Ground-state bootstrap of a Kerr oscillator and one linear mode

Bosonic modes a and b have, with no cut-off on the number of quanta,
  H = a†²a² + 2a†a + 2b†b + 0.5(a†b† + ab).
Bound its lowest eigenvalue E₀ on both sides.

Bounds, including derived ones, are rounded outwards (lower ones down, upper ones up). Widths and growth factors come from the printed numbers.

H conserves a†a − b†b. Means are taken in a ground state, averaged over all phase rotations that fix H and complex conjugation, so they are real. The equations of motion are
  [a, H] = 2a†a² + 2a + 0.5b†
  [b, H] = 0.5a† + 2b
Stationarity, ⟨[O, H]⟩ = 0, gives
  O = ab: 2⟨a†a²b⟩ + 0.5⟨a†a⟩ + 4⟨ab⟩ + 0.5⟨b†b⟩ + 0.5 = 0
No operator lowers the ground energy, so ⟨O†[H, O]⟩ ≥ 0:
  O = a: −2⟨a†²a²⟩ − 2⟨a†a⟩ − 0.5⟨ab⟩ ≥ 0
  O = a†: 2⟨a†²a²⟩ + 6⟨a†a⟩ + 0.5⟨ab⟩ + 2 ≥ 0
  O = b: −0.5⟨ab⟩ − 2⟨b†b⟩ ≥ 0
  O = b†: 0.5⟨ab⟩ + 2⟨b†b⟩ + 2 ≥ 0
  O = a†a: −0.5⟨ab⟩ ≥ 0
  O = a†b: 2⟨a†²b†a²b⟩ − 0.5⟨a†a²b⟩ + 4⟨a†b†ab⟩ + 0.5⟨b†ab²⟩ − ⟨ab⟩ ≥ 0

For a short certificate, H equals −0.064 + (a†²)(a²) + Σ v†Gv, where the positive pivots of G's Gaussian elimination show that it is a sum of squares:
  v = (b, a†), G = [1.968, 0.25; 0.25, 0.032], pivots ≈ 2.0, 2.4×10⁻⁴
    v†Gv = 0.032a†a + 0.25(a†b† + ab) + 1.968b†b + 0.032
  v = (b†, a), G = [0.032, 0.25; 0.25, 1.968], pivots ≈ 0.032, 0.015
    v†Gv = 1.968a†a + 0.25(a†b† + ab) + 0.032b†b + 0.032
So E₀ ≥ −0.064.

By themselves, squares O†O with O above weight 2 add nothing, since their leading terms can't cancel. They count in the rows that impose both ⟨O†O⟩ ≥ 0 and ⟨O†[H, O]⟩ ≥ 0. The weights are 1 for a and 2 for b. The table has the least and greatest ⟨H⟩ that the constraints allow, for all O up to a weight, from exactly checked semidefinite duals. The width between them is relative to 0.0631, the best upper bound's gain over the best coherent state, whose energy is about 0.

constraints | free moments | lower | upper | width | seconds
squares only | 4 | −0.06351 | none | — | 0.04
both, weight 2 | 5 | −0.06351 | −0.06245 | 0.017 | 0.09
both, weight 3 | 9 | −0.063129 | −0.06260 | 0.0084 | 0.2
both, weight 4 | 14 | −0.0630920646 | −0.0630920636 | 1.6×10⁻⁸ | 0.3

A trial state with 30 oscillator states a mode gives E₀ ≤ −0.0630920644. With constraints left out at weight 3, each bound's distance from the opposite end of the best interval, [−0.0630920646, −0.0630920644], grows by the factor in brackets:

restriction | lower | upper
O above weight 2 only annihilates | −0.06351 (×11) | −0.06245 (×1.3)
O above weight 2 has at most one creation operator | −0.06351 (×11) | −0.06245 (×1.3)
no O above weight 2 mixes modes | −0.063140 (×1.3) | −0.06246 (×1.3)
⟨O†[H, O]⟩ ≥ 0 only to weight 2, stationarity kept | −0.063140 (×1.3) | −0.06245 (×1.3)
⟨O†O⟩ only to weight 2 | −0.06351 (×11) | −0.06246 (×1.3)

With ⟨H⟩ at most the trial state's energy, the constraints bound other means, beside uncertified values.

mean of | certified at weight 3 | an optimum with squares only
a†a | [0.01597, 0.01614] | 0.016
b†b | [0.01599, 0.01617] | 0.016
a†²a² | [0.00012, 0.00036] | 0 within 10⁻⁴
a†b† + ab | [−0.25566, −0.25475] | −0.26
a†b†ab | [0.016, 0.040] | not fixed

The vacuum gives E₀ ≤ 0. On the Fock states |0, 0⟩, |1, 1⟩, |2, 2⟩,
  H = [0, 0.5, 0; 0.5, 4, 1; 0, 1, 10],
and the vector (1, −0.13, 0.01) gives E₀ ≤ −0.06293. The ratio ⟨a†²a²⟩/⟨a†a⟩² is in [0.46, 1.42], which doesn't decide between bunching and antibunching. The covariance of a†a and b†b is positive, in [0.015, 0.040].